Is Seidl's plan optimal for four electrons with a softened Coulomb repulsion?

On a continuous line, the unit cells from x = 0 to 12 have constant densities ρ = A 0.1, B 0.2, C 0.35, D 0.5, E 0.55, F 0.45, G 0.25, H 0.15, J 0.15, K 0.3, L 0.45, M 0.55. Pairs at distance d repel with w = 1/√(d² + 16). V is the least mean repulsion of any plan, a joint distribution of the 4 positions with density ρ.

Bounds on V are rounded outwards (lower ones down, upper ones up), and percentages come from the printed numbers. Numbers after “at least” are rounded down, and those after “within” up, as is the constant κ.

With ∫xρ = 25.85 and ∫x²ρ ≈ 213.13, the mean d² of a pair is at most (2/3)(213.13 − 668.22/4) ≈ 30.7, which would need a fixed centre of mass. As w is falling and convex in d², V ≥ 0.877.

The running totals of ρ are 0.1, 0.3, 0.65, 1.15, 1.7, 2.15, 2.4, 2.55, 2.7, 3, 3.45, 4. Seidl's plan puts particles where they reach t, t + 1, t + 2 and t + 3, for t uniform in (0, 1), moving linearly through
t | positions | repulsion, at the unrounded positions
0 | 0, 3.7, 5.67, 10 | 0.948
0.1 | 1, 3.9, 5.89, 10.22 | 0.987
0.15 | 1.25, 4, 6, 10.33 | 0.994
0.3 | 2, 4.27, 6.6, 10.67 | 1.010
0.4 | 2.29, 4.45, 7, 10.89 | 1.009
0.45 | 2.43, 4.55, 7.33, 11 | 1.006
0.55 | 2.71, 4.73, 8, 11.18 | 1.002
0.65 | 3, 4.91, 8.67, 11.36 | 0.999
0.7 | 3.1, 5, 9, 11.45 | 0.996
1 | 3.7, 5.67, 10, 12 | 0.994
Integrating over t gives V ≤ 0.996608. The plan would be optimal if w were convex in d, but w is concave below d ≈ 2.83. The tangent at d = 5.09 stays under w down to 0, and using it on that stretch makes w convex and gives V ≥ 0.975251. The two differ because neighbours come within 1.90.

A plan on cell centres becomes a continuous one, with the same distances, when all particles slide together across their cells. This one gives V ≤ 0.9959:
probability | cells | d | repulsion, rounded
0.1 | AFFL | 5, 5, 10, 0, 5, 5 | 0.1562 + 0.1562 + 0.0928 + 0.2500 + 0.1562 + 0.1562 = 0.9676
0.1 | BEGL | 3, 5, 9, 2, 6, 4 | 0.2000 + 0.1562 + 0.1015 + 0.2236 + 0.1387 + 0.1768 = 0.9968
0.05 | BFFL | 4, 4, 9, 0, 5, 5 | 0.1768 + 0.1768 + 0.1015 + 0.2500 + 0.1562 + 0.1562 = 1.0175
0.05 | BFGM | 4, 5, 10, 1, 6, 5 | 0.1768 + 0.1562 + 0.0928 + 0.2425 + 0.1387 + 0.1562 = 0.9632
0.15 | CEHM | 2, 5, 9, 3, 7, 4 | 0.2236 + 0.1562 + 0.1015 + 0.2000 + 0.1240 + 0.1768 = 0.9821
0.1 | CEJM | 2, 6, 9, 4, 7, 3 | 0.2236 + 0.1387 + 0.1015 + 0.1768 + 0.1240 + 0.2000 = 0.9646
0.1 | CFGM | 3, 4, 9, 1, 6, 5 | 0.2000 + 0.1768 + 0.1015 + 0.2425 + 0.1387 + 0.1562 = 1.0157
0.05 | DDJM | 0, 5, 8, 5, 8, 3 | 0.2500 + 0.1562 + 0.1118 + 0.1562 + 0.1118 + 0.2000 = 0.9860
0.1 | DDKL | 0, 6, 7, 6, 7, 1 | 0.2500 + 0.1387 + 0.1240 + 0.1387 + 0.1240 + 0.2425 = 1.0179
0.1 | DEKL | 1, 6, 7, 5, 6, 1 | 0.2425 + 0.1387 + 0.1240 + 0.1562 + 0.1387 + 0.2425 = 1.0426
0.1 | DEKM | 1, 6, 8, 5, 7, 2 | 0.2425 + 0.1387 + 0.1118 + 0.1562 + 0.1240 + 0.2236 = 0.9968

For a lower bound, take any plan and round each coordinate up or down at random, independently and without bias, to a mesh of spacing h. That adds a variance of h²/6 on average, so if w″ ≤ κ the repulsion rises by at most κh²/6 for each pair, or κh² in all. Here w″ peaks at d² = 24, and κ = 0.00317 suffices. Whatever the plan, each cell's weight goes equally to its ends, giving node occupations m. So for any potential u on the nodes, the rounded plan costs at least the mesh bound, Σmu + min(repulsion − Σu), minimized over all their configurations. For h = 1, with an optimal u rounded:
x = 0, 1, 2, 3, 4, 5, 6, 7, 8, 9, 10, 11, 12: m = 0.05, 0.15, 0.275, 0.425, 0.525, 0.5, 0.35, 0.2, 0.15, 0.225, 0.375, 0.5, 0.275; u = 0, 0.0472, 0.0971, 0.1477, 0.1844, 0.1998, 0.2042, 0.1879, 0.1673, 0.1509, 0.1271, 0.0803, 0.0346
Rounded down, Σmu is 0.55869 and the minimum is 0.43160, with particles at 3, 4, 8 and 12.

Finer meshes, with upper bounds from sliding plans across cells of side h (the best of which stands for V in gap/V), give
h | nodes | mesh bound | κh², rounded up | V ≥ | V ≤ | gap/V | time
1 | 13 | 0.9902 | 0.0032 | 0.9870 | 0.9959 | 0.90% | 0.03 s
1/2 | 25 | 0.99207 | 0.00080 | 0.99127 | 0.99344 | 0.22% | 0.05 s
1/4 | 49 | 0.99251 | 0.00020 | 0.99231 | 0.99287 | 0.056% | 0.3 s
1/8 | 97 | 0.992629 | 0.000050 | 0.992579 | 0.992713 | 0.013% | 3 s

In the finest mesh plan, particles can coincide, and the centre of mass has variance 0.28, against 0.76 in Seidl's. A particle's mean distance to its nearest neighbour, by its cell, is (uncertified)
cell | A | B | C | D | E | F | G | H | J | K | L | M
Seidl's plan | 3.30 | 2.59 | 2.09 | 1.95 | 2.09 | 1.95 | 2.27 | 2.91 | 2.82 | 2.23 | 4.15 | 2.61
mesh plan | 4.36 | 3.88 | 2.25 | 0.60 | 1.70 | 0.68 | 1.59 | 2.97 | 3.16 | 1.34 | 2.96 | 3.58

The best of these bounds are 0.992579 ≤ V ≤ 0.992713, so Seidl's plan is too high by at least 0.39%. Changing the range in w = 1/√(d² + s), and taking the better of the mesh h = 1/8 and the bounds from Seidl's plan:
s | V ≥ | V ≤ | Seidl's plan | which is
1 | 1.5035 | 1.5036 | 1.5036 | optimal, as the tangent at d = 1.28 leaves w unchanged at all its distances
6.25 | 1.22714 | 1.22738 | 1.22738 | within 0.020%, but not proved optimal
42.25 | 0.73613 | 0.73619 | 0.74132 | too high by at least 0.69%
144 | 0.45777 | 0.45779 | 0.45978 | too high by at least 0.43%